A lower bound from overlapping impurity models for a 12-site piece of the triangular lattice in the Hubbard model

The sites, with one orbital each, lie on a triangular grid:

       1
 2   3   4   5       6   7
   8   9      10  11  12

The 17 nearest-neighbour bonds are 2–3–4–5, 6–7, 8–9, 10–11–12, 1–3, 1–4, 2–8, 3–8, 3–9, 4–9, 5–10, 6–11, 6–12 and 7–12. The Hamiltonian is H = −t Σ hᵢⱼ + U Σ nᵢ↑nᵢ↓, where hᵢⱼ = Σσ (c†ᵢσ cⱼσ + h.c.) hops along a bond. Here t = 1 and U = 3, so energies are in units of t.

We bound E₀, the lowest energy of this finite lattice model with 12 electrons, by writing H as small impurity models plus free electrons.

Bounds are rounded outwards (lower ones down, upper ones up). Gaps and their percentages come from the printed numbers.

The one-electron levels are −3.282, −2.656, −1.477, −0.896, −0.154, 0, 0.778, 1, 1.198, 1.641, 1.795 and 2.052, so 12 free electrons close a shell below a gap of 0.778. The best determinant found, which breaks spin symmetry with |n↑ − n↓| up to 0.73, gives −7.953 and a Lanczos vector of spin 0 over 853,776 determinants gives E₀ ≤ −9.170. The difference, 1.217, serves as the correlation energy.

Let P be the spin-summed density matrix of free electrons at a temperature τ. For τ = 1, the best of seven tried for single sites, the chemical potential is 0.16 and the occupations, each rounded from its full value, are 1.94, 1.89, 1.67, 1.48, 1.16, 1.08, 0.70, 0.60, 0.52, 0.37, 0.33 and 0.26. In P, site i is tied to just one other orbital, its bath fᵢ ∝ Σ Pᵢⱼcⱼ over j ≠ i. Since 3n↑n↓ = 1.5(n − 1)² + 1.5(n − 1), we take from H, for each site, the two-orbital piece 1.5(nᵢ − 1)² − vΣσ(c†ᵢσfᵢσ + h.c.) + a(nᵢ − 1) + b(Σσ f†ᵢσfᵢσ − 1), with fᵢ normalized. What remains has no interaction, and the lowest energies of all the parts add up to a lower bound, although the fᵢ overlap. A piece's lowest energy is taken over all electron numbers. Below, fᵢ is row i of 100P, rounded and without its smallest entries, for the first of the equivalent sites; v, a and b are tuned; and the slack is the piece's mean in the symmetry-averaged trial state less its bound.

sites | fᵢ ∝ | v | a | b | energy ≥ | slack
1 | 36c₄ + 34c₃ − 8c₈ − 6c₉ − 3c₂ − 3c₅ − 2c₁₀ | 0.5 | −0.44 | −0.34 | −0.5011 | 0.112
2 | 38c₈ + 34c₃ − 8c₄ − 6c₉ − 3c₁ | 0.5 | −0.4 | −0.35 | −0.5057 | 0.130
3 | 34c₁ + 34c₂ + 32c₈ + 30c₄ + 30c₉ − 4c₅ − 2c₁₀ | 0.87 | −0.23 | −0.88 | −1.1936 | 0.088
4 | 37c₅ + 36c₁ + 32c₉ + 30c₃ − 8c₂ − 7c₈ − 2c₁₁ | 0.7 | −0.31 | −0.48 | −0.8416 | 0.137
5 | 41c₁₀ + 37c₄ − 4c₃ − 3c₁ − 3c₈ − 2c₆ − 2c₉ − 2c₁₂ | 0.55 | −0.51 | −0.16 | −0.5944 | 0.149
6, 12 | 36c₇ + 36c₁₂ + 34c₁₁ − 3c₁₀ − 2c₅ | 0.61 | −0.18 | −0.5 | −0.6934 | 0.179
7 | 36c₆ + 36c₁₂ − 6c₁₁ − 5c₁₀ | 0.53 | −0.4 | −0.38 | −0.5503 | 0.106
8 | 38c₂ + 34c₉ + 32c₃ − 8c₁ − 7c₄ − 3c₅ | 0.58 | −0.23 | −0.37 | −0.6335 | 0.117
9 | 34c₈ + 32c₄ + 30c₃ − 6c₁ − 6c₂ − 2c₅ − 2c₁₀ | 0.58 | −0.51 | −0.43 | −0.6368 | 0.146
10 | 41c₅ + 39c₁₁ − 5c₇ − 3c₆ − 3c₁₂ − 2c₁ − 2c₃ − 2c₉ | 0.55 | −0.46 | −0.09 | −0.5959 | 0.106
11 | 39c₁₀ + 34c₆ + 34c₁₂ − 6c₇ − 2c₄ | 0.66 | −0.56 | −0.51 | −0.7685 | 0.113

The 12 pieces add up to at least −8.2082. H's one-body matrix less theirs has eigenvalues e = 0.259, 0.523, 0.600, 0.602, 0.636, 0.639, 0.641, 0.644, 0.835, 1.137, 1.375 and 1.510, and the remainder is Σ e(n − 1) over those orbitals. With 12 electrons Σ e(n − 1) is at least −2.883, so E₀ ≥ −2.883 − 8.2082 = −11.0912. The 12 pieces' slacks add up to 1.562, which is 81% of the 1.9212 between this and the upper bound. The pieces take so much hopping that the gap at the Fermi level shrinks from 0.778 to almost nothing in the remainder.

With P unrounded, τ sets how far the baths reach. A piece can also be a bond with its baths (orthogonalized to it and each other), any one-body terms and tuned shares of U. Each bound is found and verified in about 0.2 s for sites and 1.6 s for bonds, and gaps are shares of the correlation energy.

τ | neighbours' share of Σ Pᵢⱼ², i ≠ j | E₀ ≥ from 12 sites | gap | E₀ ≥ from 17 bonds | gap
0.1 | 79% | −11.226 | 169% | −10.204 | 85%
0.2 | 83% | −11.106 | 159% | −10.185 | 83%
0.3 | 87% | −11.106 | 159% | −10.176 | 83%
0.5 | 92% | −11.169 | 164% | −10.104 | 77%
0.7 | 96% | −11.096 | 158% | −10.034 | 71%
1 | 98% | −11.057 | 155% | −9.994 | 68%
2 | 99.8% | −11.216 | 168% | −10.072 | 74%

Without baths, the bounds and gaps are −16.044 (565%) for sites, −14.605 (447%) for bonds, −11.842 (220%) for triples and −10.324 (95%) for connected sets of four. At best, −9.994 ≤ E₀ ≤ −9.170. At other U, the best of those temperatures give:

U | best determinant | E₀ ≤ | τ | E₀ ≥ from sites | gap | τ | E₀ ≥ from bonds | gap
0.5 | −15.3492 | −15.3903 | 0.1 | −15.4616 | 173% | 0.1 | −15.4195 | 71%
1 | −13.780 | −13.946 | 0.1 | −14.227 | 169% | 0.1 | −14.062 | 70%
2 | −10.665 | −11.348 | 0.2 | −12.373 | 150% | 0.1 | −11.813 | 68%
4 | −6.358 | −7.603 | 1 | −9.853 | 181% | 1 | −8.577 | 78%
8 | −3.427 | −4.412 | 2 | −6.827 | 245% | 2 | −5.235 | 84%